Ground-state phase diagram of the Ising model on the ABC-stacked kagome lattice

The infinite ABC-stacked kagome lattice has sites (3,0,0), (1,1,0), (0,1,1), repeated with periods (2,0,1), (0,2,−1) and (−2,2,1), with metric R² = x² + xy + y² + 4z². Each site has a spin σ = ±1, and H = Σ J σᵢσⱼ + Σ Y σᵢσⱼσₖσₗ, counting each pair once, with couplings labelled by symmetry class. Y acts on every image of the tetrahedron (1,1,0), (−1,2,0), (0,3,0), (0,1,1) (2 per site).

class | R² | example | pairs per site
1 | 3 | (3,0,0) to (1,1,0) | 2
2 | 5 | (1,1,0) to (0,1,1) | 2

Bound the ground-state energy per site, E₀, for all real J₁, J₂ and Y.

With spatial averages C = ⟨σᵢσⱼ⟩ and U = ⟨σᵢσⱼσₖσₗ⟩, the energy per site is E = 2J₁C₁ + 2J₂C₂ + 2YU. An inequality that holds in every state of a small cluster can be averaged over all the cluster's symmetry images. That makes it a linear constraint on these moments in any configuration, periodic or not. Below, a, b, c, … are the values on a cluster's sites, in order, and brackets give the classes of their pairs.

On the triangle a (1,1,0), b (0,1,1), c (1,2,1) [bc in class 1; ab, ac in 2], ⟨(b+c−a)²⟩ = 3 + 2C₁ − 4C₂ ≥ 1, as the sum is odd, so L₁ = 1 + C₁ − 2C₂ ≥ 0.
On the sites of L₁, (a+b+c)² ≥ 1 gives L₂ = 1 + C₁ + 2C₂ ≥ 0.
On the equilateral triangle a (2,−1,0), b (3,0,0), c (1,1,0) [all pairs in class 1], (a+b+c)² ≥ 1 gives L₃ = 1 + 3C₁ ≥ 0.
On the tetrahedron a (1,1,0), b (−1,2,0), c (0,3,0), d (0,1,1), add these lines, whose means follow the arrows:
  −(ac + bc) → −2C₁
  −(ad + bd) → −2C₂
  2abcd → 2U
Over 2⁴ states the least sum is −2, so L₄ = 1 − C₁ − C₂ + U ≥ 0.
On the sites of L₄, add:
  −(ac + bc) → −2C₁
  ad + bd → 2C₂
  −2abcd → −2U
Over 2⁴ states the least sum is −2, so L₅ = 1 − C₁ + C₂ − U ≥ 0.
On a (1,1,0), b (−1,2,0), c (0,3,0), d (0,1,1), e (1,2,1), add:
  de − bc → 0, in class 1
  −(ad + ae + bd + ce) → −4C₂
  abcd + abce → 2U
Over 2⁵ states the least sum is −2, so L₆ = 1 − 2C₂ + U ≥ 0.
On the sites of L₆, add:
  de − bc → 0, in class 1
  ad + ae + bd + ce → 4C₂
  −(abcd + abce) → −2U
Over 2⁵ states the least sum is −2, so L₇ = 1 + 2C₂ − U ≥ 0.
On the sites of L₆, add:
  de → C₁
  −(abcd + abce) → −2U
Over 2⁵ states the least sum is −1, so L₈ = 1 + C₁ − 2U ≥ 0.
On the sites of L₆, add:
  de → C₁
  abcd + abce → 2U
Over 2⁵ states the least sum is −1, so L₉ = 1 + C₁ + 2U ≥ 0.
On the octahedron a (1,1,0), b (−1,2,0), c (0,3,0), d (0,1,1), e (1,2,1), f (−1,3,1), add:
  −(ad + ae + bd + bf + ce + cf) → −6C₂
  2(abcd + abce + abcf + adef + bdef + cdef) → 12U
Over 2⁶ states the least sum is −6, so L₁₀ = 1 − C₂ + 2U ≥ 0.
On the sites of L₁₀, add:
  ad + ae + bd + bf + ce + cf → 6C₂
  −2(abcd + abce + abcf + adef + bdef + cdef) → −12U
Over 2⁶ states the least sum is −6, so L₁₁ = 1 + C₂ − 2U ≥ 0.

These enclose a polytope with 8 vertices. As E is linear, its least value at a vertex bounds E₀ from below.

vertex | k with Lₖ = 0 | C₁ | C₂ | U | E
I | 1, 4, 5, 6, 8, 11 | 1 | 1 | 1 | 2J₁ + 2J₂ + 2Y
II | 2, 3, 9 | −1/3 | −1/3 | −1/3 | (−2J₁ − 2J₂ − 2Y)/3
III | 2, 4, 5, 7, 9, 10 | 1 | −1 | −1 | 2J₁ − 2J₂ − 2Y
IV | 4, 6, 10 | 1/3 | 1/3 | −1/3 | (2J₁ + 2J₂ − 2Y)/3
V | 5, 7, 11 | 1/3 | −1/3 | 1/3 | (2J₁ − 2J₂ + 2Y)/3
VI | 1, 3, 8 | −1/3 | 1/3 | 1/3 | (2J₂ + 2Y − 2J₁)/3
VII | 1, 3, 6, 9, 10 | −1/3 | 1/3 | −1/3 | (2J₂ − 2J₁ − 2Y)/3
VIII | 2, 3, 7, 8, 11 | −1/3 | −1/3 | 1/3 | (2Y − 2J₁ − 2J₂)/3

Periodic structures realize these:
I: σ = +1 everywhere.
II: σ = −1 only where y ≡ 0 mod 2 (3-site cell).
III: σ = −1 only where z ≡ 0 mod 2 (6-site cell).
IV: σ = +1 only at (1,1,0), with periods (2,2,0), (−2,4,0), (0,2,2) (6-site cell).
V: σ = −1 only at (1,1,0), (0,3,0), with periods (2,2,0), (−2,4,0), (0,2,2) (6-site cell).
VI: σ = −1 only where x + y + z ≡ 0 mod 2 (6-site cell).
VII: σ = +1 only at (1,1,0), (1,2,1), with periods (2,2,0), (−2,4,0), (0,2,2) (6-site cell).
VIII: σ = −1 only at (0,3,0), (0,1,1), (1,0,2), with periods (2,2,0), (−2,4,0), (0,2,2) (6-site cell).

As all 8 are realized, the bound is always exact. A realized vertex is a ground state wherever no adjacent vertex (in brackets) is lower, for example:
II: 2J₁ ≥ J₂ + Y (III), J₂ ≥ 0 (VII), Y ≥ 0 (VIII).
III: J₂ + Y ≥ 0 (I), J₂ + Y ≥ 2J₁ (II), 2J₂ + Y ≥ J₁ (IV), J₂ + 2Y ≥ J₁ (V), 2J₂ + Y ≥ 2J₁ (VII), J₂ + 2Y ≥ 2J₁ (VIII).
IV: J₁ + J₂ + 2Y ≥ 0 (I), J₁ ≥ 2J₂ + Y (III), J₁ ≤ 0 (VII).
V: J₁ + 2J₂ + Y ≥ 0 (I), J₁ ≥ J₂ + 2Y (III), J₁ ≤ 0 (VIII).
VI: 2J₁ + J₂ + Y ≥ 0 (I), Y ≤ 0 (VII), J₂ ≤ 0 (VIII).
VII: 2J₁ + J₂ + 2Y ≥ 0 (I), J₂ ≤ 0 (II), 2J₁ ≥ 2J₂ + Y (III), J₁ ≥ 0 (IV), Y ≥ 0 (VI).
VIII: 2J₁ + 2J₂ + Y ≥ 0 (I), Y ≤ 0 (II), 2J₁ ≥ J₂ + 2Y (III), J₁ ≥ 0 (V), J₂ ≥ 0 (VI).

The last table starts from the box in which each moment has its own range, and admits the Lₖ by cluster size. It counts the region's vertices and those that a structure realizes. The searches whose results were kept took 0.6 s.

inequalities | vertices | realized | relative volume
none | 8 | 2 | 7.36
up to 3 sites | 8 | 2 | 3.27
up to 4 sites | 6 | 2 | 1.64
up to 5 sites | 8 | 6 | 1.05
up to 6 sites | 8 | 8 | 1.00